The vorticity at which a superconducting disc nucleates in a non-uniform field

The linearized Ginzburg–Landau operator H = (−i∇ − A)² acts on the continuum disc r < 1, with ∂ψ/∂r = 0 at r = 1. The field is B = −4 + 4r², plus a line of 0.5 flux quanta at the centre, where ψ vanishes, so A_φ = 0.5/r − 2r + r³. Which angular factor e^(imφ) has the lowest level E, and what is E?

Bounds are rounded outwards (lower ones down, upper ones up). Gaps come from the printed numbers.

The enclosed flux is Φ = 0.5 − 2r² + r⁴ quanta, and sector m has the potential (m − Φ)²/r². Since −0.5 ≤ Φ ≤ 0.5, any m < −1 or m > 1 has a higher potential everywhere than the nearer of those two, and can't be lowest. Put x = r² and write the radial function as r^|m − 0.5| f(x). For f > 0 obeying the boundary conditions, a sector's lowest level lies within the range of Hf/f (Barta). When its numerator and denominator are expanded in x^j(1 − x)^(n − j), with n the larger degree, Hf/f is a weighted mean of the ratios of their coefficients. Numerical solutions suggest separating the sectors at 2.2.

m = 0: Hf = −4x f″ − 6f′ − (2 − 5x + 4x² − x³)f, with f′(1) = −(1/4)f(1).
  f = 5 − x, f′ = −1,
  Hf/f = (−4 + 27x − 25x² + 9x³ − x⁴)/(5 − x).
The ratios are −4/5 ≈ −0.80, 11/19 ≈ 0.58, 32/27 ≈ 1.19, 24/17 ≈ 1.41, 6/4 ≈ 1.50, all below 2.2.

m = −1: Hf = −4x f″ − 10f′ − (6 − 7x + 4x² − x³)f, with f′(1) = −(3/4)f(1).
  f = 9 − 8x + 4x² − x³, f′ = −8 + 8x − 3x²,
  Hf/f = (26 − x − 62x² + 75x³ − 31x⁴ + 8x⁵ − x⁶)/(9 − 8x + 4x² − x³).
The ratios are 26/9 ≈ 2.89, 155/46 ≈ 3.37, 323/99 ≈ 3.26, 337/115 ≈ 2.93, 202/76 ≈ 2.66, 74/27 ≈ 2.74, 14/4 ≈ 3.50, all above 2.2.

m = 1: Hf = −4x f″ − 6f′ + (2 + 3x − 4x² + x³)f, with f′(1) = −(1/4)f(1).
  f = 5 − x, f′ = −1,
  Hf/f = (16 + 13x − 23x² + 9x³ − x⁴)/(5 − x).
The ratios are 16/5 ≈ 3.20, 77/19 ≈ 4.05, 112/27 ≈ 4.15, 66/17 ≈ 3.88, 14/4 ≈ 3.50, all above 2.2.

So the ground state has m = 0. Polynomials fitted to flatten Hf/f about the numerical energies, checked exactly, for it and for m = −1, which lies about 2.13 higher:
degree | E ≥ | E ≤ | m = −1 level ≥ | ≤ | E's gap/splitting | seconds
3 | 0.82 | 0.99 | 2.83 | 3.23 | 0.080 | 0.01
4 | 0.901 | 0.920 | 3.014 | 3.066 | 0.0089 | 0.02
6 | 0.91076 | 0.91100 | 3.04046 | 3.04103 | 1.1e-4 | 0.01
8 | 0.9108820 | 0.9108837 | 3.0407440 | 3.0407482 | 8.0e-7 | 0.03

The candidate sectors' lowest levels are about 3.041 (m = −1), 0.911 (m = 0) and 3.789 (m = 1).

The lowest sector as B is scaled, with the flux line fixed:
factor | m | lower | upper
0.3 | 0 | 1.0178 | 1.0179
0.55 | 0 | 0.8697 | 0.8698
0.85 | 0 | 0.8535 | 0.8536
1 | 0 | 0.9108 | 0.9109
1.1 | 0 | 0.9730 | 0.9731
So E is lower at factor 0.55 than at 0.3, although the field is stronger.